Casimir bounds for spins 1 on a triangulated polyhedron with 12 vertices

All 12 sites have spin s = 1. H = Σ J Sᵢ·Sⱼ over 30 bonds:
J = 1 on the path 1–2–…–12, 1–3, 1–4, 2–4, 2–10, 2–12, 3–5, 3–8, 3–12, 4–7, 4–10, 5–7, 5–8, 6–8, 7–9, 7–10, 8–12, 9–11, 9–12, 10–12
Bound E₀, the lowest of its 531,441 energies, by splitting H into solvable pieces.

Bounds are rounded outwards (lower ones down, upper ones up). Gaps, the slack and its shares come from the printed numbers.

If H is a sum of pieces, E₀ is at least the sum of their lowest eigenvalues. S(A) sums the spins on the sites A, so S(A)² = Σ s(s+1) + 2Σ Sᵢ·Sⱼ. Two such spins of sizes a and b, coupled to c (written a ⊗ b → c), have S(A)·S(B) = [c(c+1) − a(a+1) − b(b+1)]/2. Images are under the 6 symmetries generated by (3 4)(7 8)(10 12) and (1 6 11)(2 5 9)(3 7 12 4 8 10).

Minimizing each bond, E₀ ≥ −30×1×(1 + 1) = −60. That would need S₃·S(1,2,4,5,8,12) = −6×2 = −12, below its minimum −7.

A star is a site with some of its neighbours. A linear program shares the couplings among stars:
  0.5 S₃·S(1,2,4,5,8,12) ≥ −0.5×1×(6 + 1) = −3.5 [6 images]
  0.5 S₂·S(1,3,4,10,12) ≥ −0.5×1×(5 + 1) = −3; likewise S₅·S(3,4,6,7,8) and S₉·S(7,8,10,11,12)
  0.5 S₁·S(2,3,4) ≥ −0.5×1×(3 + 1) = −2; likewise S₆·S(5,7,8) and S₁₁·S(9,10,12)
Pairs in several pieces get their full J: 2×0.5 = 1 on 1–2, 1–3, 2–3, 2–10, 3–4, 3–8 (and pairs equivalent by symmetry). So E₀ ≥ −6×3.5 − 3×3 − 3×2 = −36. No weights do better: ⟨Sᵢ·Sⱼ⟩ = −2 on 1–2; −1 on 1–3, 2–3, 2–10, 3–4; −1.5 on 3–8 (and images) obeys all such inequalities at this energy. But it makes S(1,2,3,4)² = 8 + 2×(−2 − 5×1) = −6, below its minimum 0.

Adding triangles and tetrahedra:
  0.5 S(1,2,3,4)² ≥ 0; likewise S(5,6,7,8)² and S(9,10,11,12)²
  S₂·S(10,12) ≥ −1×(2 + 1) = −3; likewise S₅·S(3,4) and S₉·S(7,8)
  0.5 S(3,8,12)² ≥ 0; likewise S(4,7,10)²
Subtract the squares' s(s+1) terms, 9×2 = 18. So E₀ ≥ −3×3 − 18 = −27. Bicliques such as S(2,3)·S(1,4,12) gain nothing.

S(A)², S(B)² and S(A)·S(B) commute, so mixed pieces are solvable too, bonded or not:
  0.278 S₃·S(1,2,4,5,8,12) + 0.046 S(1,2,4,5,8,12)² is least at 1 ⊗ 3 → 2: 0.278×(−4) + 0.046×12 = −0.56 [6 images]
  0.25 S₂·S(1,3,4,10,12) + 0.039 S(1,3,4,10,12)² is least at 1 ⊗ 3 → 2: 0.25×(−4) + 0.039×12 = −0.532 [3 images]
  −0.078 S(3,4)·S(6,7,8,9) + 0.005 S(3,4)² + 0.039 S(6,7,8,9)² is least at 2 ⊗ 2 → 4: −0.078×4 + 0.005×6 + 0.039×6 = −0.048 [3 images]
  −0.092 S₁·S(3,5,8,12) + 0.043 S(3,5,8,12)² is least at 1 ⊗ 1 → 2: −0.092×1 + 0.043×2 = −0.006 [6 images]
  −0.092 S(2,10)·S(3,5,8) + 0.015 S(2,10)² + 0.047 S(3,5,8)² is least at 2 ⊗ 1 → 3: −0.092×2 + 0.015×6 + 0.047×2 = 0 [6 images]
  0.566 S₁·S(2,3,4) + 0.1 S(2,3,4)² is least at 1 ⊗ 2 → 1: 0.566×(−3) + 0.1×6 = −1.098 [3 images]
  −0.078 S₁·S₅ ≥ −0.078×1×1 = −0.078; likewise S₂·S₁₁ and S₆·S₉
  −0.008 S₂·S₇ ≥ −0.008×1×1 = −0.008; likewise S₂·S₈, S₃·S₉, S₄·S₉, S₅·S₁₀ and S₅·S₁₂
Pairs in several pieces get their full J: 0.566 + 0.25 + 2×0.092 = 1 on 1–2; 0.566 + 0.278 + 0.092 + 2×0.078 − 0.092 = 1 on 1–3; 2×0.092 + 0.078 − 0.078 − 2×0.092 = 0 on 1–5, 3–7; 0.092 − 0.092 = 0 on 1–7; 0.092 + 0.078 − 0.078 − 0.092 = 0 on 1–10; 0.278 + 0.25 + 0.2 + 0.094 + 2×0.092 + 0.086 − 0.092 = 1 on 2–3; 2×0.092 − 2×0.092 = 0 on 2–5; 2×0.092 + 0.086 − 0.008 − 0.078 − 2×0.092 = 0 on 2–7; 0.278 + 0.25 + 0.094 + 2×0.092 + 0.086 + 0.078 + 0.03 = 1 on 2–10; 2×0.278 + 0.2 + 3×0.078 + 0.01 = 1 on 3–4; 2×0.278 + 0.094 + 0.092 + 3×0.086 + 0.078 − 0.078 = 1 on 3–8 (and pairs equivalent by symmetry). Subtract the squares' s(s+1) terms, 5.697×2 = 11.394. So E₀ ≥ −6×0.56 − 3×0.532 − 3×0.048 − 6×0.006 − 3×1.098 − 3×0.078 − 6×0.008 − 11.394 = −20.106.

Any state's mean energy bounds E₀ from above. A collinear state with 3, 4, 6, 9, 10 down frustrates 1–2, 2–12, 3–4, 4–10, 5–7, 5–8, 7–8, 8–12, 9–10, 11–12 and gives −20×1 + 10×1 = −10. In a coupled state Sᵢ acts as gᵢS(A) (projection theorem), with g = 1 at first. Joining A to B adds the energy K times the product S(A)·S(B), where K = Σ J gᵢgⱼ over the bonds between them:
  Align S(1,5) to 2: g = 1/2.
  Align S(2,11) to 2: g = 1/2.
  Align S(6,9) to 2: g = 1/2.
  S(1,5) with S₃, 2 ⊗ 1 → 1: product (2 − 6 − 2)/2 = −3, K = 2×1×(1/2) = 1, energy −3; g scales by (6 − 3)/2 = 3/2 and −1/2.
  S(6,9) with S₈, 2 ⊗ 1 → 1: product (2 − 6 − 2)/2 = −3, K = 2×1×(1/2) = 1, energy −3; g scales by (6 − 3)/2 = 3/2 and −1/2.
  S₄ with S(6,8,9), 1 ⊗ 1 → 2: product (6 − 2 − 2)/2 = 1, K = 0, energy 0; g scales by 1/2 and 1/2.
  S(1,3,5) with S₁₀, 1 ⊗ 1 → 2: product (6 − 2 − 2)/2 = 1, K = 0, energy 0; g scales by 1/2 and 1/2.
  S(1,3,5,10) with S(4,6,8,9), 2 ⊗ 2 → 2: product (6 − 6 − 6)/2 = −3, K = 3×1×(3/8)×(1/2) + 1×(−1/4)×(1/2) + 1×(−1/4)×(−1/4) + 1×(3/8)×(3/8) + 1×(−1/4)×(3/8) + 1×(1/2)×(1/2) = 51/64, energy −153/64; g scales by 1/2 and 1/2.
  S(2,11) with S₁₂, 2 ⊗ 1 → 1: product (2 − 6 − 2)/2 = −3, K = 2×1×(1/2) = 1, energy −3; g scales by (6 − 3)/2 = 3/2 and −1/2.
  S(2,11,12) with S₇, 1 ⊗ 1 → 2: product (6 − 2 − 2)/2 = 1, K = 0, energy 0; g scales by 1/2 and 1/2.
  S(1,3,4,5,6,8,9,10) with S(2,7,11,12), 2 ⊗ 2 → 0: product (0 − 6 − 6)/2 = −6, K = 51/64, energy −153/32.
So E₀ ≤ −3×3 − 153/64 − 153/32 = −1035/64, with S = 0.

method | certified E₀ | relative gap to −17.656
30 bonds | ≥ −60.000 | 240%
+ 432 stars | ≥ −36.000 | 104%
+ 26 triangles and tetrahedra | ≥ −27.000 | 53%
+ 57 bicliques | ≥ −27.000 | 53%
36 pieces as above | ≥ −20.106 | 14%
best mixed pieces found on pairs, ≤ 6 connected sites, stars or bicliques (0.2 s) | ≥ −19.952 | 13%
SDP, ⟨O†O⟩ ≥ 0 for O linear in the spins (14 moments, <0.1 s) | ≥ −24.001 | 36%
SDP, O quadratic (415 moments, 0.8 s) | ≥ −18.441 | 4.4%
collinear | ≤ −10.000 | 43%
coupled | ≤ −16.171 | 8.4%
matrix-product state (80 multiplets kept, S = 0, 2 s) | ≤ −17.656 | 0

Uncertified ⟨Sᵢ·Sⱼ⟩, averaged over images, in the matrix-product state (coupled state in brackets): −0.799 (−0.422) on 1–2, −1.034 (−1.031) on 1–3, 0.007 (−0.141) on 2–3, −1.059 (−1.031) on 2–10, 0.424 (0.375) on 3–4, −0.669 (−0.469) on 3–8. The last split's slack, −17.656 + 20.106 = 2.45, divides among its pieces by how far their means in that state (from unrounded correlations) exceed their minima:
piece | mean | minimum | share with images
−0.092 S(2,10)·S(3,5,8) + 0.015 S(2,10)² + 0.047 S(3,5,8)² | 0.099 | 0 | 24%
−0.092 S₁·S(3,5,8,12) + 0.043 S(3,5,8,12)² | 0.076 | −0.006 | 20%
0.566 S₁·S(2,3,4) + 0.1 S(2,3,4)² | −0.935 | −1.098 | 20%
−0.078 S(3,4)·S(6,7,8,9) + 0.005 S(3,4)² + 0.039 S(6,7,8,9)² | 0.049 | −0.048 | 12%
0.278 S₃·S(1,2,4,5,8,12) + 0.046 S(1,2,4,5,8,12)² | −0.512 | −0.56 | 12%
0.25 S₂·S(1,3,4,10,12) + 0.039 S(1,3,4,10,12)² | −0.451 | −0.532 | 10%
−0.078 S₁·S₅ | −0.068 | −0.078 | 1%
−0.008 S₂·S₇ | −0.004 | −0.008 | 1%